Interstitial ordering on the honeycomb lattice, with V₁, V₂, V₃ and W

The infinite honeycomb lattice consists of the integer points (x, y) with x − y not divisible by 3, with metric R² = x² + xy + y². Each site has an occupation n = 0 or 1, and H = Σ V nᵢnⱼ + Σ W nᵢnⱼnₖ, counting each pair once, with couplings labelled by symmetry class. The particles model guest atoms in one gallery of prismatic sites, ignoring any lower symmetry of the host. W acts on every image of the equilateral triangle (2,0), (0,1), (1,2) (1 per site).

class | R² | example | pairs per site
1 | 1 | (1,0) to (0,1) | 3/2
2 | 3 | (2,0) to (0,1) | 3
3 | 4 | (−1,0) to (1,0) | 3/2

Bound the least energy per site E₀ at each filling θ from 0 to 1, for (V₁, V₂, V₃, W) = (20, 7, −4, 1), (12, 5, 5, −3), (8, 4, 5, 2), (10, 2, 3, −1) and (10, 9, 6, −5).

With spatial averages θ = ⟨n⟩, P = ⟨nᵢnⱼ⟩ and T = ⟨nᵢnⱼnₖ⟩, the energy per site is E = (3/2)V₁P₁ + 3V₂P₂ + (3/2)V₃P₃ + WT. An inequality that holds in every state of a small cluster can be averaged over all the cluster's symmetry images. That makes it a linear constraint on these moments in any configuration, periodic or not. Below, a, b, c, … are the values on a cluster's sites, in order, and brackets give the classes of their pairs. Coexisting domains of two structures attain the chord between their points (θ, E). Kanamori's method proves a chord to be E₀ by writing E minus the chord as a sum of nonnegative terms.

For (20, 7, −4, 1), E = 30P₁ + 21P₂ − 6P₃ + T. A search of periodic cells suggests these structures, with moments (θ, P₁, P₂, P₃, T):
I: the empty lattice; (0, 0, 0, 0, 0); E = 0
II: particles only at (0,1), (2,1), with periods (2,2), (−2,4) (8-site 2×2 cell); (1/4, 0, 0, 1/4, 0); E = −3/2
III: particles only where x + y ≡ 0 mod 2 (4-site cell); (1/2, 1/6, 1/6, 1/2, 0); E = 11/2
IV: vacancies only at (0,1), (2,1), with periods (2,2), (−2,4) (8-site 2×2 cell); (3/4, 1/2, 1/2, 3/4, 1/4); E = 85/4
V: the full lattice; (1, 1, 1, 1, 1); E = 46

On the pair a (−1,0), b (1,0) [in class 3], L₁ = ⟨b(1−a)⟩ = θ − P₃ ≥ 0.
Chord I–II is exact, as E + 6θ = 6L₁ + 30P₁ + 21P₂ + T ≥ 0.
On the right triangle a (−1,0), b (1,0), c (0,1) [bc in class 1; ac in 2; ab in 3], the integer N = b+c−a has ⟨N⟩ = θ and ⟨N²⟩ = 3θ + 2P₁ − 2P₂ − 2P₃, so N(N−1) ≥ 0 gives L₂ = θ + P₁ − P₂ − P₃ ≥ 0.
On the centred triangle a (1,−1), b (1,0), c (2,0), d (0,1) [ab, bc, bd in 1; ac, ad, cd in 2], N = a+b+c+d has ⟨N⟩ = 4θ and ⟨N²⟩ = 4θ + 6P₁ + 6P₂, so (N−1)(N−2) ≥ 0 gives L₃ = 1 − 4θ + 3P₁ + 3P₂ ≥ 0.
Chord II–III is exact, as E − (28θ − 17/2) = (3/2)L₁ + (9/2)L₂ + (17/2)L₃ + T ≥ 0.
On the sites of L₃, N = a+b+c+d has ⟨N⟩ = 4θ and ⟨N²⟩ = 4θ + 6P₁ + 6P₂, so (N−2)(N−3) ≥ 0 gives L₄ = 3 − 8θ + 3P₁ + 3P₂ ≥ 0.
On a (1,−1), b (−1,0), c (1,0), d (2,0), e (0,1), add these lines, whose means follow the arrows:
  b − 2(a + c + e) − 4d → −9θ
  2cd + ac + ce → 4P₁
  2(ad + de) − (ab + be) → 2P₂
  −bc → −P₃
  2abe → 2T
Over 2⁵ states the least sum is −4, so L₅ = 4 − 9θ + 4P₁ + 2P₂ − P₃ + 2T ≥ 0.
Chord III–IV is exact, as E − (63θ − 26) = (3/2)L₁ + 4L₂ + 8L₄ + (1/2)L₅ ≥ 0.
On (2,0), (0,1) [in class 2], L₆ = ⟨(1−a)(1−b)⟩ = 1 − 2θ + P₂ ≥ 0.
On (1,0), (0,1) [in class 1], L₇ = ⟨(1−a)(1−b)⟩ = 1 − 2θ + P₁ ≥ 0.
On (2,0), (0,1), (1,2) [all pairs in class 2; abc in T], ⟨a(1−b)(1−c) + b(1−a)(1−c) + c(1−a)(1−b)⟩ = 3θ − 6P₂ + 3T, so L₈ = θ − 2P₂ + T ≥ 0.
Chord IV–V is exact, as E − (99θ − 53) = 6L₁ + 23L₆ + 30L₇ + L₈ ≥ 0.

So at chemical potential μ the ground state has θ = 1/4 for −6 < μ < 28, θ = 1/2 for 28 < μ < 63 and θ = 3/4 for 63 < μ < 99. A linear program at fixed θ also bounds E₀, starting from the range that the one-site moment leaves each term alone (Fréchet's inequalities). The table gives its bound at the θ of II, III and IV as larger clusters are admitted, and the worst gap there, relative to the 47/8 by which III beats a random arrangement with the same θ, which has E = 91/8.

θ | 1/4 | 1/2 | 3/4 | gap
each term alone (Fréchet) | −3/2 | −3 | 85/4 | 145%
plus L on ≤ 3 sites | −3/2 | −3 | 85/4 | 145%
plus L on ≤ 4 sites | −3/2 | 11/2 | 85/4 | 0
plus L on ≤ 5 sites | −3/2 | 11/2 | 85/4 | 0

For (12, 5, 5, −3), E = 18P₁ + 15P₂ + (15/2)P₃ − 3T. The candidates are:
I: θ = 0, E = 0
VI: particles only at (1,0), with periods (3,0), (0,3) (6-site √3×√3 cell); (1/6, 0, 0, 0, 0); E = 0
VII: particles only where x − y ≡ 1, 5 mod 9 (6-site cell); (1/3, 0, 1/9, 1/9, 0); E = 5/2
VIII: particles only where x − y ≡ 1 mod 3 (2-site cell); (1/2, 0, 1/2, 0, 1/2); E = 6
IX: vacancies only at (2,0), (0,1), with periods (3,0), (0,3) (6-site √3×√3 cell); (2/3, 1/3, 1/2, 1/3, 1/2); E = 29/2
X: vacancies only at (0,1), with periods (3,0), (0,3) (6-site √3×√3 cell); (5/6, 2/3, 2/3, 2/3, 1/2); E = 51/2
V: θ = 1, E = 75/2

On the sites of L₈, ⟨ab(1−c) + ac(1−b) + bc(1−a)⟩ = 3P₂ − 3T, so L₉ = P₂ − T ≥ 0.
Chord I–VI is exact, as E = 3L₉ + 18P₁ + 12P₂ + (15/2)P₃ ≥ 0.
On the regular hexagon a (1,0), b (2,0), c (0,1), d (2,1), e (0,2), f (1,2), add:
  −(a + b + c + d + e + f) → −6θ
  ab + ac + bd + ce + df + ef → 6P₁
  ad + ae + bc + bf + cf + de → 6P₂
  af + be + cd → 3P₃
  −(ade + bcf) → −2T
Over 2⁶ states the least sum is −1, so L₁₀ = 1 − 6θ + 6P₁ + 6P₂ + 3P₃ − 2T ≥ 0.
Chord VI–VII is exact, as E − (15θ − 5/2) = (5/2)L₁₀ + 3P₁ + 2T ≥ 0.
On a (1,0), b (2,0), c (0,1), d (0,2) [ab, ac, cd in 1; ad, bc in 2; bd in 3], N = a+b+c+d has ⟨N⟩ = 4θ and ⟨N²⟩ = 4θ + 6P₁ + 4P₂ + 2P₃, so (N−1)(N−2) ≥ 0 gives L₁₁ = 1 − 4θ + 3P₁ + 2P₂ + P₃ ≥ 0.
Chord VII–VIII is exact, as E − (21θ − 9/2) = (3/2)L₁₀ + 3L₁₁ ≥ 0.
On the sites of L₁, L₁₂ = ⟨(1−a)(1−b)⟩ = 1 − 2θ + P₃ ≥ 0.
On the sites of L₁₁, N = a+b+c+d has ⟨N⟩ = 4θ and ⟨N²⟩ = 4θ + 6P₁ + 4P₂ + 2P₃, so (N−2)(N−3) ≥ 0 gives L₁₃ = 3 − 8θ + 3P₁ + 2P₂ + P₃ ≥ 0.
Chord VIII–IX is exact, as E − (51θ − 39/2) = 3L₉ + (3/2)L₁₂ + 6L₁₃ ≥ 0.
On the sites of L₈, L₁₄ = ⟨(1−a)(1−b)(1−c)⟩ = 1 − 3θ + 3P₂ − T ≥ 0.
On the regular hexagon a (1,0), b (2,0), c (0,1), d (2,1), e (0,2), f (1,2) [ab, ac, bd, ce, df, ef in 1; ad, ae, bc, bf, cf, de in 2; af, be, cd in 3], N = a+b+c+d+e+f has ⟨N⟩ = 6θ and ⟨N²⟩ = 6θ + 12P₁ + 12P₂ + 6P₃, so (N−4)(N−5) ≥ 0 gives L₁₅ = 10 − 24θ + 6P₁ + 6P₂ + 3P₃ ≥ 0.
Chord IX–X is exact, as E − (66θ − 59/2) = 12L₇ + (9/2)L₁₂ + 3L₁₄ + L₁₅ ≥ 0.
Chord X–V is exact, as E − (72θ − 69/2) = 6L₆ + 18L₇ + (15/2)L₁₂ + 3L₁₄ ≥ 0.
So θ = 1/6 for 0 < μ < 15, θ = 1/3 for 15 < μ < 21, θ = 1/2 for 21 < μ < 51, θ = 2/3 for 51 < μ < 66 and θ = 5/6 for 66 < μ < 72.

For (8, 4, 5, 2), E = 12P₁ + 12P₂ + (15/2)P₃ + 2T. The candidates are:
I: θ = 0, E = 0
VI: θ = 1/6, E = 0
XI: particles only at (2,0), (0,1), with periods (3,0), (0,3) (6-site √3×√3 cell); (1/3, 0, 1/6, 0, 0); E = 2
XII: particles only where x − y ≡ 1, 2 mod 6 (4-site cell); (1/2, 1/3, 1/6, 0, 0); E = 6
XIII: vacancies only where x + y ≡ 0 mod 3 (6-site √3×√3 cell); (2/3, 4/9, 1/3, 4/9, 0); E = 38/3
XIV: vacancies only at (0,1), (0,2), with periods (2,2), (−2,4) (8-site 2×2 cell); (3/4, 7/12, 1/2, 1/2, 1/4); E = 69/4
X: θ = 5/6, E = 22
V: θ = 1, E = 67/2

Chord I–VI is exact, as E = 12P₁ + 12P₂ + (15/2)P₃ + 2T ≥ 0.
Chord VI–XI is exact, as E − (12θ − 2) = 2L₁₀ + (3/2)P₃ + 6T ≥ 0.
On the sites of L₁₅, N = a+b+c+d+e+f has ⟨N⟩ = 6θ and ⟨N²⟩ = 6θ + 12P₁ + 12P₂ + 6P₃, so (N−2)(N−3) ≥ 0 gives L₁₆ = 1 − 4θ + 2P₁ + 2P₂ + P₃ ≥ 0.
Chord XI–XII is exact, as E − (24θ − 6) = 6L₁₆ + (3/2)P₃ + 2T ≥ 0.
On the sites of L₁₅, N = a+b+c+d+e+f has ⟨N⟩ = 6θ and ⟨N²⟩ = 6θ + 12P₁ + 12P₂ + 6P₃, so (N−3)(N−4) ≥ 0 gives L₁₇ = 2 − 6θ + 2P₁ + 2P₂ + P₃ ≥ 0.
On a (1,−1), b (−1,0), c (1,0), d (2,0), e (0,1), f (1,2), add:
  −(a + d) → −2θ
  −(ac + cd) → −2P₁
  2ad − (ab + be + df + ef) → −2P₂
  bc + cf → 2P₃
  2(abe + def) → 4T
Over 2⁶ states the least sum is −2, so L₁₈ = 1 − θ − P₁ − P₂ + P₃ + 2T ≥ 0.
Chord XII–XIII is exact, as E − (40θ − 14) = (13/2)L₁₇ + L₁₈ ≥ 0.
On the sites of L₃, N = a−b+c+d has ⟨N⟩ = 2θ and ⟨N²⟩ = 4θ − 6P₁ + 6P₂, so (N−1)(N−2) ≥ 0 gives L₁₉ = 1 − θ − 3P₁ + 3P₂ ≥ 0.
On the sites of L₁₀, add:
  −3(a + b + c + d + e + f) → −18θ
  ab + ac + bd + ce + df + ef → 6P₁
  af + be + cd → 3P₃
  ade + bcf → 2T
Over 2⁶ states the least sum is −8, so L₂₀ = 8 − 18θ + 6P₁ + 3P₃ + 2T ≥ 0.
Chord XIII–XIV is exact, as E − (55θ − 24) = 3L₁₄ + L₁₉ + (5/2)L₂₀ ≥ 0.
Chord XIV–X is exact, as E − (57θ − 51/2) = 6L₆ + (3/2)L₁₂ + 2L₁₄ + 2L₂₀ ≥ 0.
Chord X–V is exact, as E − (69θ − 71/2) = 16L₆ + 12L₇ + 2L₈ + (15/2)L₁₂ ≥ 0.
So θ = 1/6 for 0 < μ < 12, θ = 1/3 for 12 < μ < 24, θ = 1/2 for 24 < μ < 40, θ = 2/3 for 40 < μ < 55, θ = 3/4 for 55 < μ < 57 and θ = 5/6 for 57 < μ < 69.

For (10, 2, 3, −1), E = 15P₁ + 6P₂ + (9/2)P₃ − T. The candidates are:
I: θ = 0, E = 0
VI: θ = 1/6, E = 0
XI: θ = 1/3, E = 1
VIII: θ = 1/2, E = 5/2
IX: θ = 2/3, E = 9
X: θ = 5/6, E = 33/2
V: θ = 1, E = 49/2

Chord I–VI is exact, as E = L₉ + 15P₁ + 5P₂ + (9/2)P₃ ≥ 0.
Chord VI–XI is exact, as E − (6θ − 1) = L₁₀ + 9P₁ + (3/2)P₃ + T ≥ 0.
Chord XI–VIII is exact, as E − (9θ − 2) = (3/2)L₈ + (5/4)L₁₀ + (3/4)L₁₆ + 6P₁ ≥ 0.
Chord VIII–IX is exact, as E − (39θ − 17) = 10L₇ + L₉ + 2L₁₂ + (5/2)L₁₇ ≥ 0.
Chord IX–X is exact, as E − (45θ − 21) = 12L₇ + 3L₁₂ + 2L₁₄ + (1/2)L₂₀ ≥ 0.
Chord X–V is exact, as E − (48θ − 47/2) = 3L₆ + 15L₇ + (9/2)L₁₂ + L₁₄ ≥ 0.
So θ = 1/6 for 0 < μ < 6, θ = 1/3 for 6 < μ < 9, θ = 1/2 for 9 < μ < 39, θ = 2/3 for 39 < μ < 45 and θ = 5/6 for 45 < μ < 48.

For (10, 9, 6, −5), E = 15P₁ + 27P₂ + 9P₃ − 5T. The candidates are:
I: θ = 0, E = 0
VI: θ = 1/6, E = 0
XV: particles only at (1,0), (0,1), with periods (2,2), (−2,4) (8-site 2×2 cell); (1/4, 1/12, 0, 0, 0); E = 5/4
XVI: particles only where x + y ≡ 0 mod 3 (6-site √3×√3 cell); (1/3, 1/9, 0, 1/9, 0); E = 8/3
XII: θ = 1/2, E = 19/2
IX: θ = 2/3, E = 19
X: θ = 5/6, E = 63/2
V: θ = 1, E = 46

Chord I–VI is exact, as E = 5L₉ + 15P₁ + 22P₂ + 9P₃ ≥ 0.
Chord VI–XV is exact, as E − (15θ − 5/2) = (5/2)L₁₀ + 12P₂ + (3/2)P₃ ≥ 0.
On the sites of L₃, N = a−b+c+d has ⟨N⟩ = 2θ and ⟨N²⟩ = 4θ − 6P₁ + 6P₂, so N(N−1) ≥ 0 gives L₂₁ = θ − 3P₁ + 3P₂ ≥ 0.
Chord XV–XVI is exact, as E − (17θ − 3) = 3L₁₀ + L₂₁ + 6P₂ + T ≥ 0.
On the sites of L₅, add:
  c − (a + b + e) → −2θ
  −(ac + ce) − 2cd → −4P₁
  2(ad + ae + de) + ab + be → 8P₂
  bc → P₃
  −2abe → −2T
Over 2⁵ states the least sum is −1, so L₂₂ = 1 − 2θ − 4P₁ + 8P₂ + P₃ − 2T ≥ 0.
On the sites of L₁₀, add:
  −3(a + b + c + d + e + f) → −18θ
  ab + ac + bd + ce + df + ef → 6P₁
  2(ad + ae + bc + bf + cf + de) → 12P₂
  af + be + cd → 3P₃
  −2(ade + bcf) → −4T
Over 2⁶ states the least sum is −5, so L₂₃ = 5 − 18θ + 6P₁ + 12P₂ + 3P₃ − 4T ≥ 0.
Chord XVI–XII is exact, as E − (41θ − 11) = (11/2)L₁₆ + (1/2)L₂₂ + L₂₃ ≥ 0.
Chord XII–IX is exact, as E − (57θ − 19) = (3/2)L₁₂ + 3L₁₄ + 6L₁₇ + (1/2)L₂₃ ≥ 0.
Chord IX–X is exact, as E − (75θ − 31) = 3L₇ + 3L₁₂ + 9L₁₄ + 2L₂₀ ≥ 0.
Chord X–V is exact, as E − (87θ − 41) = 12L₆ + 15L₇ + 9L₁₂ + 5L₁₄ ≥ 0.
So θ = 1/6 for 0 < μ < 15, θ = 1/4 for 15 < μ < 17, θ = 1/3 for 17 < μ < 41, θ = 1/2 for 41 < μ < 57, θ = 2/3 for 57 < μ < 75 and θ = 5/6 for 75 < μ < 87.

The searches whose results were kept took 0.8 s.